Which solvable potential comes closest to a sum of inverse powers in five dimensions?

In the continuum in five dimensions, H = −∇² + V(r) (ħ = 1, mass ½), with V(r) = −1/√r − 2/r. With n radial nodes, bound the levels (n = 0, ℓ = 0), (n = 0, ℓ = 1), (n = 1, ℓ = 0) and (n = 1, ℓ = 1) by pointwise comparison with solvable potentials. Errors, in brackets, are relative to the binding energy.

Bounds are rounded outwards (lower ones down, upper ones up); bounds on U − W may have an extra margin. Errors and the gap come from the printed numbers.

Let U be V plus the centrifugal term. If U − W ≥ c everywhere, min–max puts each level above c plus W's level, and U − W ≤ c puts it below. Each c is proved in interval arithmetic, for rounded parameters. Only some of the forms tried are listed. On each side the last is the best, leaving aside any that barely improves on a simpler one. Errors are measured from the middle of the node count's interval.

For n = 0, ℓ = 0, U = −1/√r − 2/r + 2/r², and a validated node count gives −0.78402 < E < −0.78401.
- The Coulomb form, W = s(s − 1)/r² − b/r, has the level −b²/(2n + 2s)². With s = 2 and b = 2.84: W = 2/r² − 2.84/r and U − W ≥ −0.2977, tightest at r ≈ 2.8. Adding −(2.84/4)² ≈ −0.5041 gives E ≥ −0.802 (2.3%).
- From below, the search found no gain from moving s away from 2 in the Coulomb form.
- Kratzer, with s = 2.52 and b = 4.31: W = 3.8304/r² − 4.31/r and U − W ≤ 0.0003, tightest at r ≈ 2.4 and ∞. Adding −(4.31/5.04)² ≈ −0.731296 gives E ≤ −0.730 (6.9%).
- The trigonometric Rosen–Morse form, W = s(s − 1)α²/sin²(αr) − bα cot(αr), has the level −b²/(2n + 2s)² + α²(n + s)² inside a wall at π/α. With α = 0.12, s = 2.07 and b = 2.87: W = 0.03189456/sin²(0.12r) − 0.3444 cot(0.12r) and U − W ≤ −0.36303, tightest at r ≈ 4.1. Adding 0.2484² − (2.87/4.14)² ≈ −0.41887 gives E ≤ −0.7819 (0.27%).
The gap is 2.6%. This is how far the two best curves lie from U:
r | 1.1 | 2 | 3.3 | 5 | 7.2
probability inside r | 2% | 15% | 50% | 84% | 98%
Coulomb, below | 0.1079 | 0.0106 | 0.0018 | 0.0185 | 0.0417
trigonometric Rosen–Morse, above | 0.0030 | 0.0012 | 0.0005 | 0.0008 | 0.0099

For n = 0, ℓ = 1, U = −1/√r − 2/r + 6/r², and a validated node count gives −0.484435 < E < −0.484434.
- Coulomb, with s = 3 and b = 3.19: W = 6/r² − 3.19/r and U − W ≥ −0.21009, tightest at r ≈ 5.7. Adding −(3.19/6)² ≈ −0.28267 gives E ≥ −0.4928 (1.7%).
- The Pöschl–Teller form, W = α²s(s − 1)/sinh²(αr) − α²b(b + 1) sech²(αr), has the level −α²(b − s − 2n)² if b > s + 2n. With α = 0.17, s = 2.15 and b = 3.88: W = 0.07145525/sinh²(0.17r) − 0.54720416 sech²(0.17r) and U − W ≥ −0.40465, tightest at r ≈ 3.3 and 7.8. Adding −(0.17·1.73)² ≈ −0.08649 gives E ≥ −0.4912 (1.4%).
- Pöschl–Teller, with α = 0.099, s = 3 and b = 9.64: W = 0.058806/sinh²(0.099r) − 1.0052846496 sech²(0.099r) and U − W ≤ 0, tightest at r ≈ 6.5 and ∞. Adding −(0.099·6.64)² ≈ −0.4321 gives E ≤ −0.432 (11%).
- Kratzer, with s = 3.96 and b = 5.38: W = 11.7216/r² − 5.38/r and U − W ≤ 0, tightest at r ≈ 5.1. Adding −(5.38/7.92)² ≈ −0.4614 gives E ≤ −0.461 (4.8%).
- Trigonometric Rosen–Morse, with α = 0.062, s = 3.15 and b = 3.32: W = 0.02603349/sin²(0.062r) − 0.20584 cot(0.062r) and U − W ≤ −0.244111, tightest at r ≈ 3.7. Adding 0.1953² − (3.32/6.3)² ≈ −0.239570 gives E ≤ −0.48368 (0.16%).

For n = 1, ℓ = 0, U = −1/√r − 2/r + 2/r², and a validated node count gives −0.46782 < E < −0.46781.
- Pöschl–Teller, with α = 0.22, s = 1.25 and b = 4.17: W = 0.015125/sinh²(0.22r) − 1.04345076 sech²(0.22r) and U − W ≥ −0.4582, tightest at r ≈ 1.4 and 8.2. Adding −(0.22·0.92)² ≈ −0.0410 gives E ≥ −0.500 (6.9%).
- Coulomb, with s = 2 and b = 3.19: W = 2/r² − 3.19/r and U − W ≥ −0.2101, tightest at r ≈ 5.7. Adding −(3.19/6)² ≈ −0.2827 gives E ≥ −0.493 (5.4%).
- Pöschl–Teller, with α = 0.068, s = 2 and b = 12.6: W = 0.009248/sinh²(0.068r) − 0.79236864 sech²(0.068r) and U − W ≤ 0.0041, tightest at r ≈ 9.2 and ∞. Adding −(0.068·8.6)² ≈ −0.3420 gives E ≤ −0.337 (28%).
- Kratzer, with s = 3.01 and b = 5.01: W = 6.0501/r² − 5.01/r and U − W ≤ 0.0004, tightest at r ≈ 4.0 and ∞. Adding −(5.01/8.02)² ≈ −0.3902 gives E ≤ −0.389 (17%).
- Trigonometric Rosen–Morse, with α = 0.074, s = 2.12 and b = 3.08: W = 0.0130022144/sin²(0.074r) − 0.22792 cot(0.074r) and U − W ≤ −0.27486, tightest at r ≈ 1.7 and 8.9. Adding 0.23088² − (3.08/6.24)² ≈ −0.19033 gives E ≤ −0.4651 (0.58%).

For n = 1, ℓ = 1, U = −1/√r − 2/r + 6/r², and a validated node count gives −0.34333 < E < −0.34332.
- Coulomb, with s = 3 and b = 3.51: W = 6/r² − 3.51/r and U − W ≥ −0.1656, tightest at r ≈ 9.1. Adding −(3.51/8)² ≈ −0.1925 gives E ≥ −0.359 (4.6%).
- Pöschl–Teller, with α = 0.12, s = 1.95 and b = 5.57: W = 0.026676/sinh²(0.12r) − 0.52696656 sech²(0.12r) and U − W ≥ −0.31553, tightest at r ≈ 3.4 and 13. Adding −(0.12·1.62)² ≈ −0.03779 gives E ≥ −0.3534 (2.9%).
- Pöschl–Teller, with α = 0.047, s = 3 and b = 16.1: W = 0.013254/sinh²(0.047r) − 0.60815979 sech²(0.047r) and U − W ≤ 0.0006, tightest at r ≈ 13 and ∞. Adding −(0.047·11.1)² ≈ −0.2722 gives E ≤ −0.271 (21%).
- Kratzer, with s = 4.51 and b = 6.05: W = 15.8301/r² − 6.05/r and U − W ≤ 0.0003, tightest at r ≈ 7.3 and ∞. Adding −(6.05/11.02)² ≈ −0.3014 gives E ≤ −0.301 (12%).
- Trigonometric Rosen–Morse, with α = 0.046, s = 3.2 and b = 3.49: W = 0.01489664/sin²(0.046r) − 0.16054 cot(0.046r) and U − W ≤ −0.20699, tightest at r ≈ 14. Adding 0.1932² − (3.49/8.4)² ≈ −0.13529 gives E ≤ −0.3422 (0.33%).

By these comparisons, the step from (n = 0, ℓ = 1) up to (n = 1, ℓ = 0) is between −0.010 and 0.027, which leaves their order open.